Handy–Bessis bounds for a superconducting island with Josephson energy −25 cos 2φ + 10 cos 3φ

A superconducting island has H = 4n² + V in units of its charging energy e²/2C, with V = −25 cos 2φ + 10 cos 3φ. The phase φ has period 2π, and n = −i d/dφ counts Cooper pairs, with no cut-off. V has a local minimum of −35.0 at φ = π; a local minimum of −15.0 at φ = 0; local maxima of 28.8 at φ ≈ ±1.81. Bound the lowest level, E₀.

Bounds, including derived ones, are rounded outwards (lower ones down, upper ones up). Widths come from the printed numbers.

The lowest state has no node, so cₜ = ∫ψ cos tφ dφ are the moments of a positive measure. For a test function h, (H − E)h = R with
  R = −4h″ + (−25 cos 2φ + 10 cos 3φ − E)h.
At E = E₀, ∫Rψ dφ = 0. Taking h = cos tφ gives
  5cₜ₊₃ − 12.5cₜ₊₂ + [4t² − E]cₜ − 12.5cₜ₋₂ + 5cₜ₋₃ = 0
With c₀ = 1, in terms of E, c₁ and c₂,
  c₃ = 0.1E + 2.5c₂
  c₄ = 0.25E + 1.7c₁ + 0.2Ec₁ + 5.25c₂
  c₅ = 2.5 + 0.625E + 3.25c₁ + 0.5Ec₁ + 9.925c₂ + 0.2Ec₂
  c₆ = (2100 + 337E + 8E² + 4250c₁ + 500Ec₁ + 2725c₂ + 400Ec₂)/400
  c₇ = (10500 − 875E + 80E² + 3042c₁ + 724Ec₁ + 32E²c₁ − 38135c₂ + 2840Ec₂)/800

Their Toeplitz matrix must be positive. Where that fails, some h has R > 0, which the integral above forbids at E₀. At E = −24,
  h = 25.7 + 30 cos φ + 10 cos 2φ − cos 3φ
  h″ = −30 cos φ − 40 cos 2φ + 9 cos 3φ
  R = 486.8 + 527.5 cos φ − 92.5 cos 2φ − 178 cos 3φ + 25 cos 4φ + 62.5 cos 5φ − 5 cos 6φ
R is positive, with minimum 2.3 at φ = π. As h > 0 too, the local energy E + R/h exceeds E, and E₀ > −24 (Barta).
At E = −17.5,
  h = 82.5 + 29 cos φ + 76 cos 2φ − 6 cos 3φ + 10 cos 4φ − 5 cos 5φ − cos 7φ
  h″ = −29 cos φ − 304 cos 2φ + 54 cos 3φ − 160 cos 4φ + 125 cos 5φ + 49 cos 7φ
  R = 463.75 + 766 cos φ + 478.5 cos 2φ + 204 cos 3φ + 5 cos 4φ − 120 cos 5φ − 155 cos 6φ − 101 cos 7φ − 25 cos 8φ + 12.5 cos 9φ − 5 cos 10φ
R is positive, with minimum 0.75 at φ = π. Also h > 0, so E₀ > −17.5.
At E = −15,
  h = 13.4 + 30 cos φ + 6 cos 2φ + 5 cos 3φ + cos 5φ
  h″ = −30 cos φ − 24 cos 2φ − 45 cos 3φ − 25 cos 5φ
  R = 151 + 162.5 cos φ + 6 cos 2φ + 1.5 cos 3φ + 75 cos 4φ + 82.5 cos 5φ + 25 cos 6φ − 12.5 cos 7φ + 5 cos 8φ
R is positive, with minimum 1.9 at φ ≈ ±2.75. Here h changes sign at φ ≈ ±2.09. Kept only where h < 0, so that hR < 0, the test function is a trial state of energy below E, so E₀ < −15.
At E = −17,
  h = 1.7 + 90 cos φ − 14 cos 2φ + 20 cos 3φ − 8 cos 4φ + 4 cos 5φ + cos 7φ
  h″ = −90 cos φ + 56 cos 2φ − 180 cos 3φ + 128 cos 4φ − 100 cos 5φ − 49 cos 7φ
  R = 303.9 + 405 cos φ + 65.5 cos 2φ − 98 cos 3φ − 18 cos 4φ + 135.5 cos 5φ + 200 cos 6φ + 123 cos 7φ + 20 cos 8φ − 12.5 cos 9φ + 5 cos 10φ
R is positive, with minimum 0.86 at φ ≈ ±2.28. Here h changes sign at φ ≈ ±1.77, so E₀ < −17.
The table has the best bounds found as more moments are used, each with an exactly checked h. Diagonalization guides the search for E. The interval's width is relative to the first excitation energy, E₁ − E₀ ≈ 9.31.

moments up to | largest parity block | E₀ | width | seconds
harmonic 4 | 3 | [−33.3, 27.7] | 6.6 | 0.04
harmonic 6 | 4 | [−22.2, −2.2] | 2.1 | 0.04
harmonic 8 | 5 | [−18.4, −15.7] | 0.29 | 0.04
harmonic 10 | 6 | [−17.41, −17.06] | 0.038 | 0.05
harmonic 12 | 7 | [−17.250, −17.218] | 0.0034 | 0.06
harmonic 14 | 8 | [−17.2351, −17.2329] | 2.4×10⁻⁴ | 0.07
harmonic 16 | 9 | [−17.23407, −17.23394] | 1.4×10⁻⁵ | 0.09
harmonic 20 | 11 | [−17.23400316, −17.23400297] | 2.0×10⁻⁸ | 0.1

Perturbation theory about the free island multiplies its lowest state by 1 + h₁ + h₂ + …, with
  h₁ = (225 cos 2φ − 40 cos 3φ)/144
  h₂ = (−468000 cos φ + 50625 cos 4φ − 18720 cos 5φ + 1600 cos 6φ)/165888
Its energy term vanishes at order 3. Its partial sums, of the terms as rounded, compare with the best bounds on E₀ as follows.

order | energy term | sum | (sum − nearer bound)/(E₁ − E₀)
0 and 1 | 0 | 0 | 1.9
2 | −6025/288 ≈ −20.92 | −20.92 | −0.40
4 | ≈ 6.80 | −14.12 | 0.33
5 | ≈ −54.09 | −68.21 | −5.5
6 | ≈ −114.63 | −182.84 | −18

Let E* be the lowest level for V = −12.5 cos 2φ + 10 cos 3φ. With test functions h,
  R = −4h″ + (−12.5 cos 2φ + 10 cos 3φ − E)h
  5cₜ₊₃ − 6.25cₜ₊₂ + [4t² − E]cₜ − 6.25cₜ₋₂ + 5cₜ₋₃ = 0
  c₃ = 0.1E + 1.25c₂
  c₄ = (10E + 36c₁ + 16Ec₁ + 45c₂)/80
  c₅ = (400 + 50E − 140c₁ + 80Ec₁ − 799c₂ + 64Ec₂)/320
At E = −8.04,
  h = 120 − 120 cos φ + 95 cos 2φ − 45 cos 3φ + 17 cos 4φ − 7 cos 5φ + 2 cos 6φ − cos 7φ
  h″ = 120 cos φ − 380 cos 2φ + 405 cos 3φ − 272 cos 4φ + 175 cos 5φ − 72 cos 6φ + 49 cos 7φ
  R = 146.05 + 146.45 cos φ + 42.55 cos 2φ + 21.95 cos 3φ + 13.43 cos 4φ + 6.22 cos 5φ − 27.17 cos 6φ − 75.29 cos 7φ − 47.5 cos 8φ + 16.25 cos 9φ − 5 cos 10φ
R is positive, with minimum 6.8 at φ = π. Also h > 0, so E* > −8.04.
At E = −7.6,
  h = −70 + 170 cos φ − 80 cos 2φ + 40 cos 3φ − 20 cos 4φ + 6 cos 5φ − 2 cos 6φ + cos 7φ
  h″ = −170 cos φ + 320 cos 2φ − 360 cos 3φ + 320 cos 4φ − 150 cos 5φ + 72 cos 6φ − 49 cos 7φ
  R = 168 + 159.5 cos φ − 8 cos 2φ − 66 cos 3φ − 64.5 cos 4φ − 10.65 cos 5φ + 21.8 cos 6φ + 66.1 cos 7φ + 42.5 cos 8φ − 16.25 cos 9φ + 5 cos 10φ
R is positive, with minimum 4.1 at φ ≈ ±2.87. Here h changes sign at φ ≈ ±1.46, so E* < −7.6.
Moments up to harmonic 20 put E* in [−7.83547465, −7.83547454], and E* − E₀ in [9.39852832, 9.39852862].